A particle in a convex octagon

The vertices are A(3, 0), B(5, 0), C(6, 1), D(7, 4), E(5, 5), F(1, 4), G(0, 2) and H(0, 1). Bound the lowest eigenvalue λ of the continuum −∇² with hard walls.

Bounds are rounded outwards (lower ones down, upper ones up), and mean energies are rounded up. Gaps and errors come from the printed bounds.

Each side has a linear function d that vanishes on it, and a point's distance from it is d/|∇d|.

side | function | length | value at (7/2, 5/2) | length/distance
AB | d₁ = y | 2 | 5/2 | 4/5
BC | d₂ = y + 5 − x | √2 | 4 | 1/2
CD | d₃ = y + 17 − 3x | √10 | 9 | 10/9
DE | d₄ = 15 − x − 2y | √5 | 13/2 | 10/13
EF | d₅ = x + 15 − 4y | √17 | 17/2 | 2
FG | d₆ = 2x + 2 − y | √5 | 13/2 | 10/13
GH | d₇ = x | 1 | 7/2 | 2/7
HA | d₈ = x + 3y − 3 | √10 | 8 | 5/4

The area is S = 25.5, the perimeter P = 19.334, and the last column adds up to Q = 7.4853. As 11d₁ + d₃ + 3d₅ = 62, the inradius is R ≤ 62/(11 + √10 + 3√17) ≤ 2.337. With j = 2.4048255… the first zero of J₀, the classical inequalities for convex regions give:

name | inequality | bound
Hersch | λ ≥ (π/2R)² | 0.4517
Makai | λ ≥ (πP/4S)² | 0.3546
Faber–Krahn | λ ≥ πj²/S | 0.7124
Pólya–Szegő | λ ≤ j²Q/2S | 0.8489
Pólya | λ ≤ (πP/2S)² | 1.419

Next, |∇ψ|² = (2/27)(∂xψ − 3∂yψ)² + (7/9)(∂xψ)² + (1/27)(2∂xψ + 3∂yψ)². The longest chords in these directions are (20/13)×(1, −3) (between B and (45/13, 60/13)), (19/3)×(1, 0) (between G and (19/3, 2)) and (17/11)×(2, 3) (between E and (21/11, 4/11)). On a chord t×v, the squared derivative along v costs at least π²/t², so λ ≥ π²(169/5400 + 7/361 + 121/7803) ≥ 0.6533.

Barta's bound is the infimum of −∇²φ/φ for a positive φ. With φ = d₁^0.7 d₂^0.1 d₃^0.9 d₄^0.4 d₅^0.7 d₆^0.5 d₇^0.5 d₈^0.3 that ratio is

0.21/d₁² + 0.18/d₂² + 0.9/d₃² + 1.2/d₄² + 3.57/d₅² + 1.25/d₆² + 0.25/d₇² + 2.1/d₈² − 0.14/(d₁d₂) − 1.26/(d₁d₃) + 1.12/(d₁d₄) + 3.92/(d₁d₅) + 0.7/(d₁d₆) − 1.26/(d₁d₈) − 0.72/(d₂d₃) + 0.08/(d₂d₄) + 0.7/(d₂d₅) + 0.3/(d₂d₆) + 0.1/(d₂d₇) − 0.12/(d₂d₈) − 0.72/(d₃d₄) + 8.82/(d₃d₅) + 6.3/(d₃d₆) + 2.7/(d₃d₇) − 3.92/(d₄d₅) + 0.4/(d₄d₇) + 1.68/(d₄d₈) − 4.2/(d₅d₆) − 0.7/(d₅d₇) + 4.62/(d₅d₈) − 1/(d₆d₇) + 0.3/(d₆d₈) − 0.3/(d₇d₈).

Exact Bernstein coefficients on 16 triangles show it to be at least 0.587. At (3.6, 2.2), where d = (2.2, 3.6, 8.4, 7, 9.8, 7, 3.6, 7.2), it is 0.5883. This bound is below Faber–Krahn's.

Crouzeix–Raviart elements prove λ₂ ≥ 1.62, so Temple's bound is mean − variance/(1.62 − mean). The trial states are d₁d₂d₃d₄d₅d₆d₇d₈ times a polynomial. The mean energy and variance below belong to the polynomial that is best for Temple, and Rayleigh's upper bound has its own.

degree | terms | mean | variance | Temple | Rayleigh | gap/Rayleigh | time
0 | 1 | 0.9194 | 0.46702 | 0.2527 | 0.9194 | 73% | 9 ms
1 | 3 | 0.9104 | 0.4595 | 0.2628 | 0.8832 | 70% | 10 ms
2 | 6 | 0.8702 | 0.3864 | 0.3548 | 0.8238 | 57% | 10 ms
4 | 15 | 0.8731 | 0.3226 | 0.4411 | 0.7983 | 45% | 20 ms
6 | 28 | 0.8622 | 0.2738 | 0.5008 | 0.7903 | 37% | 30 ms
8 | 45 | 0.85024 | 0.23373 | 0.5465 | 0.7876 | 31% | 60 ms

Lehmann–Goerisch with 1151 quintic finite-element functions gives 0.7854271 ≤ λ ≤ 0.7854283. Measured from the latter, Temple's error at degree 8 is about 110 times Rayleigh's. At A, with 161.6°, ψ grows as r^1.11, but these polynomials as r².